A donor at the edge of a square quantum well in a magnetic field

An electron between hard walls at z = 0 and 0.25 has H = ½(p + A)² − 1/r, with r measured from z = 0 on the axis, and A = 2.5(−y, x), in effective atomic units. In the continuum, enclose E, the lowest level with L_z = 0, measured from 8π² + 2.5.

Bounds are rounded outwards (lower ones down, upper ones up), with the costs Δ rounded down, and θ and the lowest K up. Percentages come from the printed bounds, and the one after “at most” is rounded up.

With ρ the distance in the plane, 1/r ≤ 1/ρ, and dropping the diamagnetic term gives the two-dimensional level n = 1/2, E ≥ −2 − 2.5, the last term being B(L_z − 1)/2.

Subband n is sin(nπz/0.25). The next six subbands, 2, 3, 4, 5, 6 and 7, cost 3, 8, 15, 24, 35 and 48 times 8π² more than the lowest, or at least Δ = 236, 631, 1184, 1894, 2763 and 3789. Hydrogen's ground state and the diamagnetic inequality give ⟨1/r⟩ ≤ √(2⟨K⟩) for the whole kinetic energy K. The ratio of that bound to K's excess over the threshold falls as K grows. So in the higher subbands it is greatest at their lowest K, about 319, where it's √638/236 ≤ θ = 0.11. So 0.89Δ is left after the attraction. Let V(ρ) be the elements of 1/r from the lowest subband, with V₁ the diagonal one. Keeping that subband alone, the planar well of depth V₁ bounds E from above. Completing a square with each higher subband's remaining cost gives the deeper well W = V₁ + ΣV²/(0.89Δ), which bounds it from below. The table shows three of the V. Its W sums five, unrounded, and charges the rest of the variance to the sixth Δ.
ρ | 1/ρ | V₁ | V to 2 | V to 3 | V to 4 | variance of 1/r | W | 0.89/ρ − 0.18 + 3.125ρ²
0.01 | 100 | 9.59 | 4.4 | 2.4 | 1.7 | 32 | 9.70 | 88.8
0.02 | 50.0 | 9.29 | 4.0 | 1.9 | 1.3 | 22 | 9.38 | 44.3
0.03 | 33.3 | 8.93 | 3.5 | 1.5 | 0.90 | 16 | 8.99 | 29.5
0.05 | 20.0 | 8.16 | 2.7 | 0.87 | 0.43 | 8.2 | 8.19 | 17.6
0.08 | 12.5 | 7.06 | 1.8 | 0.35 | 0.15 | 3.3 | 7.07 | 11.0
0.1 | 10.0 | 6.42 | 1.3 | 0.18 | 0.076 | 1.8 | 6.43 | 8.75
0.2 | 5.00 | 4.22 | 0.40 | −0.021 | 0.015 | 0.16 | 4.22 | 4.40
0.4 | 2.50 | 2.38 | 0.074 | −0.012 | 0.0044 | 0.0056 | 2.38 | 2.55
0.7 | 1.43 | 1.40 | 0.015 | −0.0030 | 0.0011 | 2.5e-4 | 1.40 | 2.62
1 | 1.00 | 0.991 | 0.0055 | −0.0011 | 4.1e-4 | 3.1e-5 | 0.991 | 3.84
The last column is proved to exceed W, so E ≥ −2.5 + 0.18 − 0.89²/(2·0.5²) ≥ −3.91. The mean squared separation along z is 0.0625·(1/3 − 0.5/π²) ≈ 0.017667, so far out V₁ ≈ 1/ρ − 0.00883/ρ³.

Fine staircases put V₁'s level between −2.53273 and −2.52925, so E ≤ −2.52925. All the V² add up to the variance of 1/r in the lowest subband, so W's sum can stop after a few terms, with the remainder charged to the next Δ:
terms | next Δ | lower | gap/binding | seconds
0 | 236 | −2.53464 | 0.21% | 0.5
1 | 631 | −2.53447 | 0.21% | 0.5
2 | 1184 | −2.53445 | 0.21% | 0.5
3 | 1894 | −2.53445 | 0.21% | 0.5
5 | 3789 | −2.53445 | 0.21% | 0.5
So one subband misses at most 0.21% of the binding energy, which is taken at the upper bound. The staircases' own error is 67% of the last gap.

The one-subband state has ⟨ρ⟩ ≈ 0.453 and ⟨V₁⟩ ≈ 2.78, and ⟨V²⟩/Δ is 0.34/236 ≈ 0.0014 for 2, 0.034/631 ≈ 5.4e-5 for 3, 0.012/1184 ≈ 1.0e-5 for 4, 0.0042/1894 ≈ 2.2e-6 for 5 and 0.0021/2763 ≈ 7.6e-7 for 6 (uncertified).

Scaling the whole geometry, with each E measured from its own subband:
width | θ | lower | upper | gap/binding
0.075 | 0.032 | −3.18489 | −3.18268 | 0.069%
0.15 | 0.064 | −2.85119 | −2.84776 | 0.12%
0.2 | 0.086 | −2.67982 | −2.67554 | 0.16%
0.25 | 0.11 | −2.53445 | −2.52925 | 0.21%
0.3 | 0.13 | −2.40830 | −2.40214 | 0.26%